Three bosons in a triple well, in one dimension

Three bosons (ħ = m = 1) move in the continuum on the whole line, in the potential v(x) = −4 exp(−(x + 2)²/0.5625) − 4.5 exp(−x²/0.5625) − 4 exp(−(x − 2)²/0.5625). They have the softened dipolar repulsion w(r) = 0.5/(r² + 1)^(3/2). E is the lowest level, and E′ the second level.

Bounds, including those on v, orbital energies and Onsager's cost, are rounded outwards (lower ones down, upper ones up). Gaps and the percentage recovered come from the printed numbers.

Cutting the line at ±6 with Neumann conditions can only lower E, and v ≥ −0.001 outside. With one, two or three particles out there, their repulsion dropped and the rest bounded as below, the energy is at least −5.784 − 0.001 = −5.785, −3.014 − 2 × 0.001 = −3.016 or −3 × 0.001 = −0.003. So a lower bound for |x| < 6 holds on the whole line, up to −5.785.

Inside the cuts, orbitals 1 to 3 have energies of at least −3.014, −2.529, −2.367. Dropping w gives E ≥ −3 × 3.014 = −9.042.

Onsager: w is positive definite, so the three particles with countercharges 0.6, 1.5 and 0.6 at −2, 0 and 2 have energy ≥ 0, self-terms included. In place of their repulsion, v gains 0.6w(|x + 2|) + 1.5w(|x|) + 0.6w(|x − 2|), at a cost of ½(3 + 0.6² + 1.5² + 0.6²)w(0) + 1.8w(2) + 0.36w(4) ≤ 1.576. The new levels inside the cuts give E ≥ −3 × 2.439 − 1.576 = −8.893, recovering 22% of w's effect (about 0.666).

A preliminary trial state gives E ≤ −8.37. Bazley's inequality w ≥ P[P(w + c)⁻¹P]⁻¹P − c holds for any projection P and shift c > 0. If P keeps the orbital products with energy under the cutoff −8.37 + 3c, all others stay at or above −8.37, and a finite matrix gives the bound. Projected singly, the pairs in the orbitals (1,1,1), even or odd under exchange, would trade means for harmonic means:
pair | number | ⟨w⟩ | 1/⟨1/(w + 0.3)⟩ − 0.3
(1,1) even | 3 | 0.275 | 0.221
First order is about −9.042 + 3 × 0.275 ≈ −8.217. The cutoff −7.47 keeps seven states and gives −8.405. The best trial state's main configurations in the first eight orbitals have these uncertified weights.
orbitals | energy | in that matrix's lowest state | in the best trial state
(1,1,1) | −3 × 3.014 = −9.042 | 0.7976 | 0.7761
(1,1,3) | −2 × 3.014 − 2.367 = −8.395 | 0.1802 | 0.1990
(1,2,2) | −3.014 − 2 × 2.529 = −8.072 | 0.0221 | 0.0234
(3,3,3) | −3 × 2.367 = −7.101 | left out | 0.0007
all others | – | 0.0001 | 0.0008

Rayleigh–Ritz with walls at ±6 gives upper bounds, and gaps are relative to w's effect, 0.666.
c | cutoff | Neumann states | lower | upper | gap | time
0.3 | −7.47 | 7 | −8.405 | −8.372 | 5.0% | 40 ms
1 | −5.37 | 23 | −8.3841 | −8.3744 | 1.5% | 40 ms
2 | −2.37 | 89 | −8.3779 | −8.3760 | 0.29% | 50 ms
3 | 0.63 | 228 | −8.37686 | −8.37635 | 0.077% | 80 ms
7 | 12.63 | 1194 | −8.376490 | −8.376470 | 0.0030% | 0.95 s
So −8.376490 ≤ E ≤ −8.376470. Removing particles in turn leaves two particles in [−5.78315, −5.78314], costing 2.593320 to 2.593350, then one particle in [−3.01360, −3.01359], costing 2.76954 to 2.76956.

The same method encloses the other states.
state | bound without w (inside the cuts) | main orbitals and weight | lower | upper | minus E
second level | −8.557 | (1,1,2), 99% | −8.040487 | −8.040466 | [0.335983, 0.336024]
third level | −8.395 | (1,2,2), 40% | −7.813907 | −7.813886 | [0.562563, 0.562604]

Other repulsions give:
w | E | E′ − E
0.05/(r² + 1)^(3/2) | [−8.95989, −8.95988] | [0.45763, 0.45765]
0.125/(r² + 1)^(3/2) | [−8.84430, −8.84428] | [0.42098, 0.42102]
0.25/(r² + 1)^(3/2) | [−8.66805, −8.66801] | [0.37439, 0.37446]
0.75/(r² + 1)^(3/2) | [−8.15316, −8.15305] | [0.35840, 0.35867]